Temple's bound for an excited level of H₇⁶⁺ as a centred trigonal antiprism

Nucleus 1 (charge 1) is at (0,0,0); nuclei 2–4 (charge 1) are at height z = 1.6, 1.2 from the z axis, at azimuths 0°, 120° and 240°; nuclei 5–7 (charge 1) are at height z = −1.6, 1.2 from the z axis, at azimuths 60°, 180° and 300°. They are held fixed. An electron in ℝ³, at distances r₁, …, r₇ from them, has H = −½Δ − 1/r₁ − … − 1/r₇ in atomic units. We enclose the lowest level E that transforms like z under D₃d, about the centroid, from a trial function's mean ⟨H⟩ and variance σ².

Bounds are rounded outwards (lower ones down, upper ones up), and gaps come from the printed numbers. Each basis's ⟨H⟩ and Eckart's numerator are rounded up, and ρ and Eckart's denominator down.

The point group D₃d makes the sites within {2–7} equivalent. The distances, which the sums use unrounded, are
site | to 1 | to 2 | to 3 | to 4 | to 5 | to 6 | to 7 | others' charge/distance, summed
1 | 0 | 2 | 2 | 2 | 2 | 2 | 2 | 3.00
2 | 2 | 0 | 2.08 | 2.08 | 3.42 | 4 | 3.42 | 2.30

All trial functions below have E's symmetry. If ρ is at most the next level of that symmetry, then ⟨(H−E)(H−ρ)⟩ ≥ 0, so E ≥ ⟨H⟩ − σ²/(ρ − ⟨H⟩) once ⟨H⟩ < ρ. Birman–Schwinger with N Sturmian shells on each of the 7 sites and a bounded tail certifies these floors under the first three such levels:
N | lowest | second | third | time
2 | −4.59 | −3.46 | −3.22 | 10 ms
4 | −3.18 | −1.92 | −1.80 | 10 ms
6 | −3.04 | −1.73 | −1.51 | 20 ms
8 | −3.03 | −1.71 | −1.48 | 40 ms
12 | −3.02 | −1.71 | −1.48 | 0.2 s
18 | −3.013 | −1.704 | −1.471 | 2.8 s
So take ρ = −1.71.

As a first trial function u, add up
2e^(−0.2rᵢ²) + 10e^(−rᵢ²) + 3e^(−6rᵢ²) for i = 2–4, and its negative for i = 5–7.
With T = −½Δ and V = T − H, normalized u has ⟨T⟩ = 0.77, ⟨V⟩ = 3.62, ‖Tu‖² = 1.639, 2⟨Tu,Vu⟩ = 7.610 and ⟨V²⟩ = 14.696. So ⟨H⟩ is in [−2.86, −2.85] and σ² = ‖Hu‖² − ⟨H⟩² ≈ 1.639 − 7.610 + 14.696 − 8.142, from unrounded integrals, is at most 0.584, which gives E ≥ −2.86 − 0.584/1.14 ≥ −3.38.

Now give each site Gaussians with exponents 0.02×2.5ʲ, j = 0–32 for s, 0–16 for p, 0–7 for d and 2–5 for f, and keep their combinations of that symmetry; the interval integrals take 9.5 s. Temple uses the Ritz vector, and Lehmann's bound is Temple's maximized over the basis, which grows in j or in angular momentum, whichever gives the smaller σ². The split is the percentage of σ² within 0.08 of a site, from 0.08 to 0.8, and beyond 0.8 (uncertified).
basis | size | ⟨H⟩ | σ² ≤ | split | Temple | Lehmann | its gap/(−E)
s, j≤4 | 5 | −2.883 | 0.689 | 29/47/24 | −3.48 | −3.32 | 15%
s, j≤7 | 8 | −2.910 | 0.434 | 49/21/30 | −3.28 | −3.18 | 9.0%
sp, j≤7 | 32 | −3.009 | 0.220 | 84/13/3 | −3.18 | −3.15 | 4.7%
sp, j≤11 | 48 | −3.0101 | 0.0473 | 83/5/12 | −3.047 | −3.043 | 1.1%
sp, j≤16 | 68 | −3.01019 | 0.0121 | 35/18/47 | −3.0195 | −3.0172 | 0.23%
spd, j≤16 | 92 | −3.01149 | 0.00472 | 85/2/13 | −3.0152 | −3.0150 | 0.12%
spd, j≤21 | 97 | −3.011492 | 0.00114 | 36/11/53 | −3.01237 | −3.01224 | 0.025%
spdf, j≤21 | 121 | −3.011587 | 0.000425 | 96/2/2 | −3.01192 | −3.01191 | 0.011%
spdf, j≤26 | 126 | −3.0115875 | 5.90×10⁻⁵ | 71/11/18 | −3.011633 | −3.011629 | 0.0014%
spdf, j≤32 | 132 | −3.0115875 | 2.07×10⁻⁵ | 18/31/51 | −3.011604 | −3.011600 | 0.00042%
In the last row Temple's bound is 2.07×10⁻⁵/1.30 ≈ 1.6×10⁻⁵ under ⟨H⟩, and beats the Sturmian floor −3.013.

Raising the top exponent from 4.5×10⁶ to 4.4×10⁸ divides σ² by 7.2 and lifts Temple's bound by 0.00029, while the unrounded ⟨H⟩ moves by less than 10⁻⁹. In the row s, j≤7, Lehmann's vector cuts Temple's error, measured from −3.0115875, 1.6-fold although only 81% of it is the wanted state; 16% is the last row's second Ritz state, at −1.70.

Leaving out some of the 132 functions moves the two unrounded bounds as follows:
left out | ⟨H⟩ rises by | Lehmann falls by
j>11 | 3.1×10⁻⁶ | 0.028
exponents up to 0.05 | 4.4×10⁻⁸ | 1.5×10⁻⁷
p | 0.0038 | 0.0047
d | 8.2×10⁻⁵ | 0.00043
f | 9.5×10⁻⁵ | 0.00033
those on {1} | 0.00051 | 0.0014
those on {2–7} | 0.064 | 0.28

The second level's floor from N = 2, −3.46, is under E itself and can't serve as ρ. With ρ = −1.92 from N = 4, Temple's last gap would be 1.9×10⁻⁵ in place of 1.6×10⁻⁵. Lehmann's method with two levels under ρ = −1.48 gives E ≥ −3.011598. Its floor for the second level of this symmetry, with the second Ritz value, puts that level in [−1.703471, −1.703378], which is [1.30811, 1.30822] above E. By Eckart's inequality, at most (⟨H⟩ − E)/(ρ − E) ≤ 1.1×10⁻⁵/1.30 ≤ 8.5×10⁻⁶ of the last Ritz vector's squared norm lies outside the true state. Altogether −3.011598 ≤ E ≤ −3.0115875.